A ring of 15 squares around 1/6 of a flux quantum

A B C D E
F ○ ○ ○ G
H I ○ J K
L M N O ·

A flux f = 1/6 threads the hole ○, and the lettered unit squares are field-free, with Neumann walls. Bound the lowest eigenvalue λ₁ of the continuum magnetic Laplacian.

Bounds, including those on the difference between two levels, are rounded outwards (lower ones down, upper ones up). Gaps and that difference come from the printed bounds.

For an upper bound, let ψ have constant modulus, and let its phase change only across the strips from the hole to the outside: B, C, D, F, G and N of length 1; HI, IM, JK and JO of length 2. They cross at right angles in I and J, and add like resistors, to Σ1/length = 8, so λ₁ ≤ (π/3)²/(15×8) ≤ 0.00914.

From below, split ψ into its means on the squares and a remainder, which costs at least π². That gives 1/λ₁ ≤ 1/a + 1/π², where a is the lowest level of the squares' graph Laplacian, with the phase π/3 on MN. Less 0.00561, that matrix has these Gaussian pivots:

square | neighbours | diagonal | pivot
A | B F | 1.99439 | 1.994
B | A C | 1.99439 | 1.493
C | B D | 1.99439 | 1.325
D | C E | 1.99439 | 1.239
E | D G | 1.99439 | 1.188
F | A H | 1.99439 | 1.152
G | E K | 1.99439 | 1.127
H | F I L | 2.99439 | 2.107
I | H M | 1.99439 | 1.520
J | K O | 1.99439 | 1.994
K | G J | 1.99439 | 0.594
L | H M | 1.99439 | 1.360
M | I L N | 2.99439 | 1.056
N | M O | 1.99439 | 1.047
O | J N | 1.99439 | 2.8×10⁻⁵

All 15 are positive, so a > 0.00561 and λ₁ ≥ 0.00560. On Crouzeix–Raviart triangles of diameter h:

h | edges | Liu's bound | linear Ritz | gap/Ritz | time
1 | 104 | 0.00635 | 0.00790 | 20% | 20 ms
1/2 | 388 | 0.00670 | 0.00732 | 8.5% | 40 ms
1/4 | 1496 | 0.00686 | 0.00711 | 3.5% | 80 ms
1/8 | 5872 | 0.006929 | 0.007028 | 1.4% | 0.3 s

Given Liu's bound on a higher level, Lehmann–Goerisch with quartic elements encloses two.

f | graph bound | given | λ₁ | λ₂ | strips' bound
1/12 | 0.00139 | λ₃ ≥ 0.299 | 0.001747 to 0.001748 | 0.2046 to 0.2048 | π²/4320 ≤ 0.00229
1/6 | 0.00560 | λ₃ ≥ 0.338 | 0.006976 to 0.006977 | 0.1730 to 0.1731 | π²/1080 ≤ 0.00914
1/4 | 0.0124 | λ₃ ≥ 0.382 | 0.01564 to 0.01565 | 0.1418 to 0.1420 | π²/480 ≤ 0.0206
1/3 | 0.0221 | λ₃ ≥ 0.428 | 0.02761 to 0.02762 | 0.1134 to 0.1135 | π²/270 ≤ 0.0366
5/12 | 0.0340 | λ₃ ≥ 0.469 | 0.04235 to 0.04237 | 0.08870 to 0.08871 | 5π²/864 ≤ 0.0572
1/2 | 0.0437 | λ₃ ≥ 0.491 | 0.05388 to 0.05389 | 0.07382 to 0.07383 | π²/120 ≤ 0.0823

At f = 1/2 they avoid crossing by 0.0199 to 0.0200, and the lower quartic state has these probabilities, in percent and uncertified:

 5.6  3.0  0.7  0.1  0.8
 8.3    ○    ○    ○  2.5
11.2 11.9    ○  6.9  4.9
12.4 12.1 10.7  8.9    ·